Is Seidl's plan optimal for three electrons with a softened Coulomb repulsion?

On a continuous line, the unit cells from x = 0 to 6 have constant densities ρ = A 0.9, B 0.7, C 0.5, D 0.4, E 0.3, F 0.2. Pairs at distance d repel with w = 1/√(d² + 12.25). V is the least mean repulsion of any plan, a joint distribution of the 3 positions with density ρ.

Bounds on V are rounded outwards (lower ones down, upper ones up), and percentages come from the printed numbers. Numbers after “at least” are rounded down, and those after “within” up, as is the constant κ.

With ∫xρ = 6.6 and ∫x²ρ = 22.20, the mean d² of a pair is at most (22.20 − 43.56/3) = 7.68, which would need a fixed centre of mass. As w is falling and convex in d², V ≥ 0.671.

The running totals of ρ are 0.9, 1.6, 2.1, 2.5, 2.8, 3. Seidl's plan puts particles where they reach t, t + 1 and t + 2, for t uniform in (0, 1), moving linearly through
t | positions | repulsion, at the unrounded positions
0 | 0, 1.14, 2.8 | 0.753
0.1 | 0.11, 1.29, 3 | 0.748
0.5 | 0.56, 1.86, 4 | 0.715
0.6 | 0.67, 2, 4.33 | 0.702
0.8 | 0.89, 2.4, 5 | 0.677
0.9 | 1, 2.6, 5.5 | 0.655
1 | 1.14, 2.8, 6 | 0.636
Integrating over t gives V ≤ 0.7075198. The plan would be optimal if w were convex in d, but w is concave below d ≈ 2.47. The tangent at d = 4.46 stays under w down to 0, and using it on that stretch makes w convex and gives V ≥ 0.6812727. The two differ because neighbours come within 1.15.

A plan on cell centres becomes a continuous one, with the same distances, when all particles slide together across their cells. This one gives V ≤ 0.7069:
probability | cells | d | repulsion, rounded
0.1 | ABD | 1, 3, 2 | 0.2747 + 0.2169 + 0.2481 = 0.7397
0.3 | ABE | 1, 4, 3 | 0.2747 + 0.1881 + 0.2169 = 0.6797
0.1 | ABF | 1, 5, 4 | 0.2747 + 0.1638 + 0.1881 = 0.6266
0.1 | ACC | 2, 2, 0 | 0.2481 + 0.2481 + 0.2857 = 0.7819
0.3 | ACD | 2, 3, 1 | 0.2481 + 0.2169 + 0.2747 = 0.7397
0.1 | BBF | 0, 4, 4 | 0.2857 + 0.1881 + 0.1881 = 0.6619

For a lower bound, take any plan and round each coordinate up or down at random, independently and without bias, to a mesh of spacing h. That adds a variance of h²/6 on average, so if w″ ≤ κ the repulsion rises by at most κh²/6 for each pair, or κh²/2 in all. Here w″ peaks at d² = 18.375, and κ = 0.00473 suffices. Whatever the plan, each cell's weight goes equally to its ends, giving node occupations m. So for any potential u on the nodes, the rounded plan costs at least the mesh bound, Σmu + min(repulsion − Σu), minimized over all their configurations. For h = 1, with an optimal u rounded:
x = 0, 1, 2, 3, 4, 5, 6: m = 0.45, 0.8, 0.6, 0.45, 0.35, 0.25, 0.1; u = 0.1154, 0.1684, 0.1862, 0.1661, 0.1107, 0.0531, 0
Rounded down, Σmu is 0.42513 and the minimum is 0.27197, with particles at 0, 3 and 3.

Finer meshes, with upper bounds from sliding plans across cells of side h (the best of which stands for V in gap/V), give
h | nodes | mesh bound | κh²/2, rounded up | V ≥ | V ≤ | gap/V | time
1 | 7 | 0.6971 | 0.0024 | 0.6947 | 0.7069 | 1.7% | 0.02 s
1/2 | 13 | 0.70039 | 0.00060 | 0.69979 | 0.70265 | 0.41% | 0.01 s
1/4 | 25 | 0.70116 | 0.00015 | 0.70101 | 0.70176 | 0.11% | 0.02 s
1/8 | 49 | 0.701381 | 0.000037 | 0.701344 | 0.701525 | 0.026% | 0.04 s
1/16 | 97 | 0.701437 | 0.000010 | 0.701427 | 0.701474 | 0.0067% | 0.1 s
1/32 | 193 | 0.7014512 | 0.0000024 | 0.7014488 | 0.7014602 | 0.0016% | 0.6 s

In the finest mesh plan, particles can coincide, and the centre of mass has variance 0.077, against 0.32 in Seidl's. A particle's mean distance to its nearest neighbour, by its cell, is (uncertified)
cell | A | B | C | D | E | F
Seidl's plan | 1.31 | 1.29 | 1.54 | 1.93 | 2.39 | 2.90
mesh plan | 1.48 | 0.70 | 0.72 | 1.31 | 3.08 | 3.84

The best of these bounds are 0.7014488 ≤ V ≤ 0.7014602, so Seidl's plan is too high by at least 0.86%. Changing the range in w = 1/√(d² + s), and taking the better of the mesh h = 1/16 and the bounds from Seidl's plan:
s | V ≥ | V ≤ | Seidl's plan | which is
1 | 1.28968 | 1.28997 | 1.28997 | within 0.023%, but not proved optimal
4 | 0.99528 | 0.99543 | 0.99691 | too high by at least 0.14%
30.25 | 0.49344 | 0.49347 | 0.49704 | too high by at least 0.72%
110.25 | 0.27672 | 0.27673 | 0.27760 | too high by at least 0.31%